Cutting the undecapentaenyl cation into fragments: lower bounds in the Hubbard model

The neutral parent is C₁₁H₁₃, with the SMILES [CH2]C=CC=CC=CC=CC=C. Its 11 carbons, numbered in that order, have one π orbital each, and the 10 bonds are 1–2–…–11. The Hamiltonian is H = −t Σ hᵢⱼ + U Σ nᵢ↑nᵢ↓, where hᵢⱼ = Σσ (c†ᵢσ cⱼσ + h.c.) hops along a bond. Here t = 1 and U = 4, so energies are in units of t.

We bound E₀, the lowest energy of this finite lattice model with 10 π electrons, using interacting pieces of at most four atoms.

Bounds are rounded outwards (lower ones down, upper ones up). Gaps and percentages come from the printed numbers.

From above, the best determinant found, which breaks spin symmetry with |n↑ − n↓| up to 0.87, gives −5.544 and a Lanczos vector of spin 0 over 213,444 determinants gives E₀ ≤ −7.130, with a hopping energy of −10.6. For a lower bound, put xᵢ = nᵢ − 1 and qᵢ = xᵢ²/2. Since Σxᵢ = −1, the on-site terms equal 4Σqᵢ − 2, and any multiple μ(Σxᵢ + 1) can be subtracted. If H is cut into pieces, E₀ is at least the sum of their lowest eigenvalues, each taken over all electron numbers N and spins S (Anderson's bound).

Start with the bonds. Each term is shared equally among those of the 10 pieces that contain it. Here μ = −1.8, which leaves a constant of −0.2. Like pieces share a row.

piece | how many | N, S | energy ≥
−h₁₂ + 4q₁ + 2q₂ + 1.8x₁ + 0.9x₂ | 2 | 2, 0 | −1.042
−h₂₃ + 2(q₂ + q₃) + 0.9(x₂ + x₃) | 8 | 2, 0 | −1.237

So E₀ ≥ −0.2 − 2×1.042 − 8×1.237 = −12.180. The pieces' ground states disagree: ⟨q₂⟩ is 0.111 in {1, 2} but 0.138 in {2, 3} (the symmetry-averaged trial state has 0.116). Moving a little of a term to the piece where it contributes the higher energy raises the sum.

The next table tunes the shares, then adds a free-electron piece that spans the whole graph (its minimum is −Σ|one-electron levels|), and then lets overlapping pieces trade terms Sᵢ·Sⱼ, xᵢxⱼ and longer hops that cancel in the sum. Each entry has its own tuned μ. A piece that lies inside a larger one is dropped.

pieces | how many | atoms in each | equal | tuned | free piece | trades | gap/hopping energy | seconds
bonds | 10 | 2 | −11.93 | −11.83 | −10.56 | −10.56 | 32% | 0.8
stars (an atom and its neighbours) | 9 | 3 | −8.67 | −8.25 | −8.25 | −8.23 | 10% | 1.1
connected sets of four | 8 | 4 | −8.46 | −7.69 | −7.69 | −7.68 | 5.2% | 1.7

For the connected sets of four, the three steps remove 58%, 0% and 1% of the equal shares' gap.

Here is a whole certificate on the connected sets of four, with the shares from the column “tuned” rounded. Here μ = −1.2, which leaves a constant of −0.8. Two pieces are left with no terms. Copies are images under the symmetry (1↔11, 2↔10, 3↔9, 4↔8, 5↔7). A piece's slack is its mean in the symmetry-averaged trial state less its bound.

piece | copies | N, S | energy ≥ | slack
−(h₁₂ + h₂₃) − 0.5h₃₄ + 4(q₁ + q₂) + 3.05q₃ + 0.95q₄ + 1.2(x₁ + x₂) + 0.9x₃ + 0.4x₄ | 2 | 3, 1/2 | −1.678 | 0.086
−0.5h₃₄ − 0.8h₄₅ − 0.45h₅₆ + 0.95q₃ + 2.75q₄ + 2.65q₅ + 0.85q₆ + 0.3(x₃ + x₆) + 0.7x₄ + 0.8x₅ | 2 | 4, 0 | −1.227 | 0.141
−0.2(h₄₅ + h₆₇) − 0.35h₅₆ + 0.3(q₄ + q₇) + 1.05q₅ + 1.15q₆ + 0.1(x₄ + x₇) + 0.3(x₅ + x₆) | 2 | 4, 0 | −0.558 | 0.070

So E₀ ≥ −0.8 − 2×1.678 − 2×1.227 − 2×0.558 = −7.726. The slacks of all copies add up to 0.594, which is this certificate's gap up to rounding, and 47% of that lies in the piece on {3, 4, 5, 6} and its image. The best entry in the table of all the cuts gives −7.68 ≤ E₀ ≤ −7.130.